How much charge puts LiH³⁺'s 3dδ level at −0.78125?

An electron in ℝ³ has H = −½Δ − λ(3/r_A + 1/r_B) in atomic units, with A and B fixed 4 apart. 3dδ is the lowest level with axial angular momentum 2. We enclose the coupling λ at which its energy is −0.78125.

Bounds are rounded outwards (lower ones down, upper ones up), and the denominator ⟨P·WP⟩ is rounded down. Gaps come from the printed bounds.

Put ξ = (r_A+r_B)/4, η = (r_B−r_A)/4 and ψ = (x+iy)²e^(−2.5ξ)P(ξ,η), with AB along z. Times 2r_Ar_B, the equation becomes LP = λWP, with W = 16ξ + 8η ≥ 8 and
LP = −(ξ²−1)(P_ξξ − 5P_ξ) − 6ξ(P_ξ − 2.5P) − (1−η²)(P_ηη − 6.25P) + 6ηP_η.
L is symmetric for the weight [(ξ²−1)(1−η²)]²e^(−5ξ), under which ξ and η are independent, with ⟨ξ⟩ = 73/43, ⟨ξ²⟩ = 653/215, ⟨η²⟩ = 1/7, ⟨η⁴⟩ = 1/21, ⟨η⁶⟩ = 5/231, ⟨η⁸⟩ = 5/429 and ⟨η¹⁰⟩ = 1/143.

λ is the lowest eigenvalue of this problem, and Temple's bound needs a floor ρ under the second. The values of 1/λ are the eigenvalues of the attraction relative to −½Δ + 0.78125. For one charge Z they are (4/5)Z times 1/3 (once), 1/4, 1/5, …, from hydrogen's levels at m = 2. By Weyl's inequality, the sum's second is at most A's second plus B's first. So 1/λ₂ ≤ (12/5)(1/4) + (4/5)(1/3), and ρ = 15/13 will do. Adding the two top ones already gives λ ≥ 15/16.

L acts as
L(1) = 6.25 + 15ξ − 6.25η²,
L(η) = 12.25η + 15ξη − 6.25η³,
L(η²) = −2 + 20.25η² + 15ξη² − 6.25η⁴,
L(η³) = −6η + 30.25η³ + 15ξη³ − 6.25η⁵,
so P = 4 + 6η + 6η² + 3η³ has LP = 13 + 60ξ + 55.5η + 90ξη + 96.5η² + 90ξη² + 53.25η³ + 45ξη³ − 37.5η⁴ − 18.75η⁵ and WP = 64ξ + 32η + 96ξη + 48η² + 96ξη² + 48η³ + 48ξη³ + 24η⁴.
Then ⟨P·LP⟩/⟨P·WP⟩ ≈ 1010.22/956.641, the mean, is between 1.056 and 1.0561, so λ ≤ 1.0561. The residual f = LP − 1.06WP is
13 − 7.84ξ + 21.58η − 11.76ξη + 45.62η² − 11.76ξη² + 2.37η³ − 5.88ξη³ − 62.94η⁴ − 18.75η⁵.
Averaged over η, f² is about 336.92 − 397.50ξ + 121.48ξ², and its exact coefficients give ⟨f²⟩ ≤ 31.1. The variance is at most ⟨f²/W⟩/⟨P·WP⟩, and W ≥ 8 puts that under 31.1/(8×956.641) ≤ 0.00407. Temple's bound, mean − variance/(ρ − mean), is λ ≥ 1.056 − 0.00407/(15/13 − 1.0561) ≥ 1.014.

Goerisch's device recovers what W ≥ 8 wastes: for any polynomial w, ⟨f²/W⟩ ≤ 2⟨fw⟩ − ⟨Ww²⟩ + ⟨(f−Ww)²⟩/8. From 3.89 at w = 0, the best w of degrees (0,1) in ξ and η gives 3.45 (λ ≥ 1.0191), (1,2) gives 1.77 (λ ≥ 1.0370), (1,4) gives 1.09 (λ ≥ 1.0443), (2,6) gives 0.970 (λ ≥ 1.0456) and (4,8) gives 0.956 (λ ≥ 1.0457).

At w = 0, dropping any term but the 4 from 4 + 6η + 6η² + 3η³ leaves only λ ≤ 1.12 without 6η, [0.44, 1.08] without 6η² and [0.93, 1.07] without 3η³.

Lehmann's method maximizes Temple's bound over all P of given degrees in ξ and η, still with ρ = 15/13. The small w has the same degrees as P, and the large w, which the gap refers to, one more in ξ and two more in η. Each row raises whichever degree turns out to help more.
degrees | λ ≥ (small w) | λ ≥ (large w) | λ ≤ | gap/λ | time
(0,0) | none | 0.052 | 1.135 | 103% | 3 ms
(0,1) | 0.761 | 0.963 | 1.075 | 11% | 4 ms
(0,2) | 0.985 | 1.030 | 1.058 | 2.7% | 7 ms
(0,3) | 1.0258 | 1.0455 | 1.0554 | 0.94% | 10 ms
(1,3) | 1.0471 | 1.0510 | 1.0539 | 0.28% | 30 ms
(1,4) | 1.05257 | 1.05326 | 1.05366 | 0.038% | 40 ms
(1,5) | 1.05315 | 1.05347 | 1.05364 | 0.016% | 60 ms
(2,5) | 1.053560 | 1.053601 | 1.053623 | 0.0021% | 80 ms
(2,6) | 1.0535947 | 1.0536128 | 1.0536223 | 0.00090% | 0.1 s

By scaling, charges 3 and 1 at the distance 4λ have the energy (−0.78125)/λ². By the virial theorem, distance times energy falls as they part, so LiH³⁺ at 4 has 3dδ above (−0.78125)/1.053612 ≥ −0.7415.